Rydberg blockade on a king's graph with vacancies (30 atoms), at detuning Δ = 0

30 atoms sit on a square grid of spacing 1 (dots are empty):
  1  2  3  4  5  6
  7  8  .  .  9  .
 10 11 12 13 14 15
 16  . 17 18  . 19
 20 21 22 23 24  .
 25 26 27 28 29 30
A radius of 1.6 blockades 70 pairs. No such pair may be doubly excited. In units of half the Rabi frequency, H = −Σ σˣᵢ − Δk on the allowed configurations, where k counts excited atoms and Δ = 0. Bound the lowest energy E₀.

Bounds, including those on Hψ/ψ, ⟨k⟩ and the cliques' levels, are rounded outwards (lower ones down, upper ones up). Widths come from the printed bounds.

Keeping the blockade only inside the cliques {1,2,7,8}, {3,4}, {5,6,9}, {10,11,16}, {12,13,17,18}, {14,15,19}, {20,21,25,26}, {22,23,27,28}, {24,29,30} enlarges the space, which can only lower the energy. Each clique is then a superatom whose drive grows as √size, with lowest level −√4 = −2, −√3 > −1.733 and −√2 > −1.415, so E₀ ≥ −4×2 − 4×1.733 − 1.415 = −16.347.

Off-diagonal elements are ≤ 0, so E₀ ≥ min Hψ/ψ for any ψ > 0 (Barta). The N(k) configurations with k excitations leave at most F(k) atoms free to be excited. Take ψ = 0.54ᵏ. Then Hψ/ψ (last column) is lowest for an excited set that leaves the most free:
k | N | such a set | its free atoms | F | −k/0.54 − 0.54F ≥
0 | 1 | {} | {1…30} | 30 | −16.2
1 | 30 | {6} | {1,2,3,4,7,8,10…30} | 27 | −16.44
2 | 365 | {4,6} | {1,2,7,8,10…30} | 25 | −17.21
3 | 2348 | {4,6,15} | {1,2,7,8,10,11,12,13,16,17,18,20…30} | 22 | −17.44
4 | 8742 | {4,6,15,30} | {1,2,7,8,10,11,12,13,16,17,18,20,21,22,23,25,26,27,28} | 19 | −17.67
5 | 19,458 | {1,3,5,10,15} | {12,13,17,18,20…30} | 15 | −17.36
6 | 25,918 | {1,3,5,10,15,30} | {12,13,17,18,20,21,22,23,25,26,27,28} | 12 | −17.6
7 | 19,983 | {1,3,5,10,12,14,30} | {20,21,22,23,25,26,27,28} | 8 | −17.29
8 | 8116 | {1,3,5,10,12,14,20,30} | {22,23,27,28} | 4 | −16.98
9 | 1327 | {1,3,5,10,12,14,20,22,24} | {} | 0 | −16.67
So this ψ gives E₀ ≥ −17.67. From above, ψ = 0.5ᵏ weights the rows by N×0.25ᵏ ≈ 1, 7.50, 22.8, 36.7, 34.1, 19.0, 6.33, 1.22, 0.124, 0.00506. The unrounded weights give ⟨k⟩ ≥ 3.433, so E₀ ≤ −(2/0.5)⟨k⟩ ≤ −13.73.

Now let ψ be any function of k. Barta gives E₀ ≥ −17.45 if every ratio r(k) = ψ(k+1)/ψ(k) has F(k)r(k) ≤ 17.45 − k/r(k−1). Rounding each down:
  r(0) = 17.45/30 → 0.5816
  r(1) = (17.45 − 1/0.5816)/27 → 0.5826
  r(2) = (17.45 − 2/0.5826)/25 → 0.5606
  r(3) = (17.45 − 3/0.5606)/22 → 0.5499
  r(4) = (17.45 − 4/0.5499)/19 → 0.5355
  r(5) = (17.45 − 5/0.5355)/15 → 0.5408
  r(6) = (17.45 − 6/0.5408)/12 → 0.5296
  r(7) = (17.45 − 7/0.5296)/8 → 0.529
  r(8) = (17.45 − 8/0.529)/4 → 0.5817
and finally 17.45 − 9/0.5817 ≈ 2.0 ≥ 0. This is a tridiagonal eigenproblem with squared off-diagonals (k+1)F(k) = 30, 54, 75, 88, 95, 90, 84, 64, 36. Rayleigh's upper bound replaces F(k) by its mean (k+1)N(k+1)/N(k), giving 30, 2²×365/30 ≈ 48.7, 3²×2348/365 ≈ 57.9, 4²×8742/2348 ≈ 59.6, 5²×19458/8742 ≈ 55.6, 6²×25918/19458 ≈ 48.0, 7²×19983/25918 ≈ 37.8, 8²×8116/19983 ≈ 26.0, 9²×1327/8116 ≈ 13.2.

Barta's and Rayleigh's bounds, each optimized separately, with parameters counted after symmetry and widths relative to the 14.1753 that driving provably gains:
  ψ(k), from the two tridiagonal eigenvalues (9 parameters): [−17.4427, −13.7640], 26%
  a factor per excited atom (30 parameters, 0.8 s): [−16.2951, −14.1184], 15%
  × a function of k (38 parameters, 2 s): [−15.8729, −14.1245], 12%
  × a factor per free atom (64 parameters, 11 s): [−14.4897, −14.1718], 2.2%
  eigenvector (all 86,288 configurations, 0.3 s): [−14.1754, −14.1753]

Eigenvectors also give E₀ ≥ −13.2383 at Δ = −0.25 and −15.2061 at 0.25. By concavity in Δ, the ground state's ⟨k⟩ lies between 4(14.1753 − 13.2383) = 3.748 and 4(15.2061 − 14.1753) = 4.1232.